Glauber dynamics of a lattice gas on the three-leg tube

Every site of the three-leg tube (each site has 2 leg bonds and 2 rung bonds) has a particle (●) or none (○). A configuration's weight has a factor 1/2 per leg bond with both ends occupied and 0 per rung bond with both ends occupied. At rate 1 each site is redrawn given the rest. Bound the generator's least nonzero decay rate Δ, for all large periodic systems whose length is a multiple of 6 cells.

All bounds and ranges are rounded outwards (lower limits down, upper ones up). The percentage width comes from the printed bounds.

Dobrushin's bound. A one-site difference between two coupled copies heals at rate 1. It spreads to a neighbour no faster than its influence, the total variation by which it changes that neighbour's law. So Δ ≥ 1 − Σ influence. Throughout, outside neighbours are treated as independent, even if shared or adjacent, which only adds cases. A site's law, as one neighbour (the partner) changes, with one row for each value of its odds:
other neighbours | odds ●:○ without the partner | P(●) if the partner is ●, ○ | influence
leg bond:
leg ●, rung ●● | 0:1 | 0, 0 | 0
leg ●, rung ○○ | 1:2 | 1/5, 1/3 | 2/15
leg ○, rung ○○ | 1:1 | 1/3, 1/2 | 1/6
rung bond:
leg ●●, rung ● | 0:1 | 0, 0 | 0
leg ●●, rung ○ | 1:4 | 0, 1/5 | 1/5
leg ●○, rung ○ | 1:2 | 0, 1/3 | 1/3
leg ○○, rung ○ | 1:1 | 0, 1/2 | 1/2
Here 1 − (2·1/6 + 2·1/2) is −1/3, so it fails.

Pairs. Minus the generator is a sum H of projectors hₓ = 1 − (conditional average over site x), which commute unless adjacent, so H² ≥ H + Σ{h,h′} over bonds. Also {h,h′} ≥ −c(h + h′), with c the two sites' maximal correlation given the rest. The largest distinct values:
bond | their odds without each other | joint weights | c²
leg | 1:1, 1:1 | [[1,2], [2,2]] | 2²/(3·4·3·4) = 1/36
rung | 1:1, 1:1 | [[0,1], [1,1]] | 1²/(1·2·1·2) = 1/4
So the largest c on each bond equals the largest influence, and this gains nothing on Dobrushin.

Clusters. A semidefinite program shares the products in H² among the bonds and the connected sets of k sites, so that each set's Σb{h,h′} + Σah is ≥ 0 for every boundary. Then Δ ≥ 1 − Σa, summed over the sets that contain a site.
k | shapes | boundary cases | Δ ≥ (each a constant) | Δ ≥ (each a depends on the neighbours) | unknowns in the latter | seconds
2 | 2 | 14 | fails (≈ −0.33) | fails (≈ −0.095) | 7 | 0.01
3 | 3 | 70 | 0.182 | 0.306 | 34 | 0.07
4 | 7 | 335 | 0.266 | 0.340 | 99 | 0.6
Without the positive products of non-neighbours, k = 4 gives 0.309.

Upper bound. Δ ≤ ⟨H²⟩/⟨H⟩ for any test function. Take Σεₓuₓ, with u = 1, 0 on ●, ○ and ε having phases in multiples of π/3 whose differences have mean cosine −1 on leg bonds and −1/2 on rung bonds (averaging over the pattern's symmetric images gives every such bond that mean). With dₓ = hₓuₓ, the ratio is 1 + 2Σ_bonds Re(ε*ε′)⟨dd′⟩/Σ_sites |ε|²⟨d²⟩. Each average lies between its extremes over all boundary conditions of a surrounding patch:
patch | ⟨d²⟩ | ⟨dd′⟩ leg | ⟨dd′⟩ rung | Δ ≤
8 sites (0.02 s) | 0.106 to 0.159 | 0.0073 to 0.0169 | 0.0462 to 0.0684 | 0.618
10 sites (0.03 s) | 0.116 to 0.134 | 0.008 to 0.0132 | 0.0486 to 0.0575 | 0.518
14 sites (0.05 s) | 0.122 to 0.13 | 0.00878 to 0.00994 | 0.0502 to 0.0536 | 0.479
20 sites (0.7 s) | 0.1265 to 0.1276 | 0.00954 to 0.00971 | 0.0524 to 0.053 | 0.440
Per cell, the last is 1 + (−6·0.00954 − 3·0.0524)/(3·0.1276). So 0.340 ≤ Δ ≤ 0.440, a width of 23% of the upper bound.